Weighted cluster bounds for the Kondo lattice model on the honeycomb lattice with second-neighbour bonds at n = 3/4

Spin-½ electrons move on an infinite two-dimensional lattice with sites A and B in each cell. Each site i also has a localized spin ½, labelled i′. Each cell's bonds, with the far end's cell offset in brackets, are of two types:
  α (first neighbours): A–B, B–A(1,0), B–A(0,1), with t = 1
  β (second neighbours): A–A(1,0), B–B(1,0), A–A(0,1), B–B(0,1), A–A(1,−1), B–B(1,−1), with t = 0.5
Each site has nine bonds.

  H = −Σ_bonds t T_ij + Σ_sites J_K S_i·S_i′,

with T_ij = Σ_σ (c†_iσ c_jσ + h.c.), n_i = n_i↑ + n_i↓ and S_i the spin at i. Here J_K = 6. There are n = 3/4 electrons per site, or 3/2 per cell, and e is the ground-state energy per site. How well do clusters of 2 to 6 sites, and stars, bound e from below?

Bounds are rounded outwards (lower ones down, upper ones up), and levels are rounded down unless marked “about”. Unless stated otherwise, gaps and percentages come from the printed numbers.

Single bonds. Sharing each site's terms equally among its bonds writes H − μ Σ n_i, with μ = −3.7, as a sum of two-site operators h.
  α, 3 per cell: h = −T_12 + (2/3)(S_1·S_1′ + S_2·S_2′) + (37/90)(n_1 + n_2). With N = 0 to 4 electrons the lowest levels are 0, 11/45 − (1/3)√13 ≥ −0.9575, −1.2959, 16/15 − (1/3)√13 ≥ −0.1352 and 74/45.
  β, 6 per cell: h = −0.5 T_12 + (2/3)(S_1·S_1′ + S_2·S_2′) + (37/90)(n_1 + n_2). The levels are 0, 11/45 − (1/6)√19 ≥ −0.4821, −0.4760, 16/15 − (1/6)√19 ≥ 0.3401 and 74/45.
A cell has ⟨Σ n_i⟩ = 1.5, so e ≥ [3 × (−1.2959) + 6 × (−0.4821) − 3.7 × 1.5]/2 ≥ −6.1652.

Stars. Give each site its own terms, with μ = −3.2, and half of each of its bonds. Its neighbours then enter through a single orbital 2, with hopping ½√(Σt²).
  Σt² = 3 × 1² + 6 × 0.5², so h = −√1.125 T_12 + 6 S_1·S_1′ + 3.2 n_1, with lowest levels 0, −0.65 − 0.05√619 ≥ −1.8940, −1.7709, −1.4435 and 6.4 for N = 0 to 4.
So e ≥ [2 × (−1.8940) − 3.2 × 1.5]/2 = −4.2940.

Upper bounds come from trial states. Uncorrelated sites, filled at random so as to minimize just the on-site terms, have energy −3.375. A Fermi sea among frozen local spins (hardly any net spin) gives e ≤ −2.1899. Separate strips holding 4/9 of the bonds, in matrix-product states of bond dimension 120, give e ≤ −3.6919. A gap is the distance from a lower bound to −3.6919, relative to the energy −3.375 + 3.6919 = 0.3169 gained over the uncorrelated sites.

Anderson's clusters. Averaging a ground state over the lattice's symmetries keeps its energy and gives equivalent terms equal means. All sites are equivalent. So if a cluster operator h has the same total coefficient, for each type of term, as one cell of H − μ Σ n_i, then 2e − 1.5μ = ⟨h⟩, which is at least the lowest level λ of h over all sectors of particle number and Sᶻ. Each bound has its own best μ, and a cluster's means refer to a mixture of the lowest states of h with the right density. The table gives the lower bound on e when each total is shared equally, and when the shares are optimized. Sites are named by position, so B10 is site B of cell (1,0).
row | sites | shape | bonds | largest sector | equal weights | optimized | gap | seconds
(a) | A00 B00 A01 | triangle | 2α 1β | 56 | −5.0653 | −4.9762 | 405% | 0.1
(b) | A00 B00 A01 A10 | complete graph | 3α 3β | 346 | −4.4058 | −4.4058 | 225% | 0.1
(c) | A01 B01 A10 B10 A11 | four triangles | 4α 4β | 2252 | −4.4018 | −4.3846 | 219% | 2
(d) | A00 B00 A01 B01 A10 | five triangles | 4α 4β | 2252 | −4.4036 | −4.3436 | 206% | 2
(e) | B00 A01 B01 A10 B10 A11 | eight triangles | 6α 6β | 15184 | −4.2230 | −4.2230 | 168% | 29
(f) | A01 B01 A02 B10 A11 B11 | eight triangles | 5α 6β | 15184 | −4.3213 | −4.2431 | 174% | 59

Number the sites as listed, from 1. Row (a) has bonds α 12 23, β 13. Its optimized weights, at μ = −2.61, round to
  h = −3(T_12 + T_23)/2 − 3 T_13 + 9.74(S_1·S_1′ + S_3·S_3′)/2 + 2.26 S_2·S_2′ + 4.61(n_1 + n_3)/2 + 0.61 n_2.
With 0, 1, 2, … electrons the lowest levels are about 0.00, −4.55, −6.037, −6.039, −3.41, 2.16, 10.44. The proved minimum gives e ≥ [−6.0390 − 2.61 × 1.5]/2 = −4.9770. A separate certificate, not shown, has less rounded coefficients, and its own minimum over all particle numbers gives −4.9762.

Row (c) has bonds α 12 25 34 45, β 13 15 24 35. Its optimized weights, at μ = −3.74, round to
  h = −1.18(T_12 + T_34)/2 − 1.82(T_25 + T_45)/2 − 0.59 T_13 − 1.82(T_15 + T_35)/2 − 0.59 T_24 + 3.96(S_1·S_1′ + S_3·S_3′)/2 + 3.96(S_2·S_2′ + S_4·S_4′)/2 + 4.08 S_5·S_5′ + 2.49(n_1 + n_3)/2 + 2.49(n_2 + n_4)/2 + 2.5 n_5.
The levels are about 0.00, −2.31, −3.06, −3.160, −3.159, −2.74, −0.39, 2.25, 5.27, 8.83, 14.96. The proved minimum gives e ≥ [−3.1596 − 3.74 × 1.5]/2 = −4.3848. A separate certificate with less rounded coefficients gives −4.3846.

Row (d) has bonds α 12 23 25 34, β 13 15 24 35. In its certificate, at μ = −3.15, h is the sum over rows of the coefficient times the average of the operators.
operators | equal share | mean at equal shares (uncertified) | optimized coefficient, rounded
T_ij on α bonds, total −3:
  T_12, T_25 | 1/2 | 0.57 | −1.51
  T_23 | 1/4 | 0.48 | −1.06
  T_34 | 1/4 | 0.57 | −0.43
T_ij on β bonds, total −3:
  T_13, T_35 | 1/2 | 0.57 | −1.69
  T_15 | 1/4 | 0.45 | −0.89
  T_24 | 1/4 | 0.57 | −0.42
S_i·S_i′, total 12:
  S_1·S_1′, S_5·S_5′ | 2/5 | −0.50 | 4.99
  S_2·S_2′ | 1/5 | −0.39 | 2.94
  S_3·S_3′ | 1/5 | −0.39 | 3.32
  S_4·S_4′ | 1/5 | −0.52 | 0.75
n_i, total 6.3:
  n_1, n_5 | 2/5 | 0.80 | 2.72
  n_2 | 1/5 | 0.69 | 1.54
  n_3 | 1/5 | 0.69 | 1.72
  n_4 | 1/5 | 0.77 | 0.32
The levels are about 0.00, −2.63, −3.73, −3.963, −3.962, −3.90, −2.94, −0.24, 3.43, 7.69, 12.60. The proved minimum gives e ≥ [−3.9632 − 3.15 × 1.5]/2 = −4.3441. A separate certificate with less rounded coefficients gives −4.3436. Equal weights let ⟨S_3·S_3′⟩ exceed ⟨S_4·S_4′⟩ by 0.13, and the optimum brings both to about −0.45.

Reweighting (d) gains 0.0600, or 8.4% of its gap at equal weights. By the unrounded bounds of separate runs, reweighting only S_i·S_i′ gives 36% of that gain, only n_i gives 17% and only T_ij gives 16%. Reweighting all but S_i·S_i′ gives 29%, all but n_i gives 49% and all but T_ij gives 54%.

The gap 0.6517 of (d) splits among the terms of H by the difference of their uncertified means:
term | coefficient per site | mean in the bound | in the best trial state | part of the gap
T_ij on α bonds | −1.5 | 0.5283 | 0.2371 | 0.437
T_ij on β bonds | −1.5 | 0.5517 | 0.0659 | 0.729
S_i·S_i′ | 6 | −0.4539 | −0.5396 | −0.514

Result: −4.2230 ≤ e ≤ −3.6919, a gap of 168%. The lower bound comes from row (e), by a separate certificate that is not shown.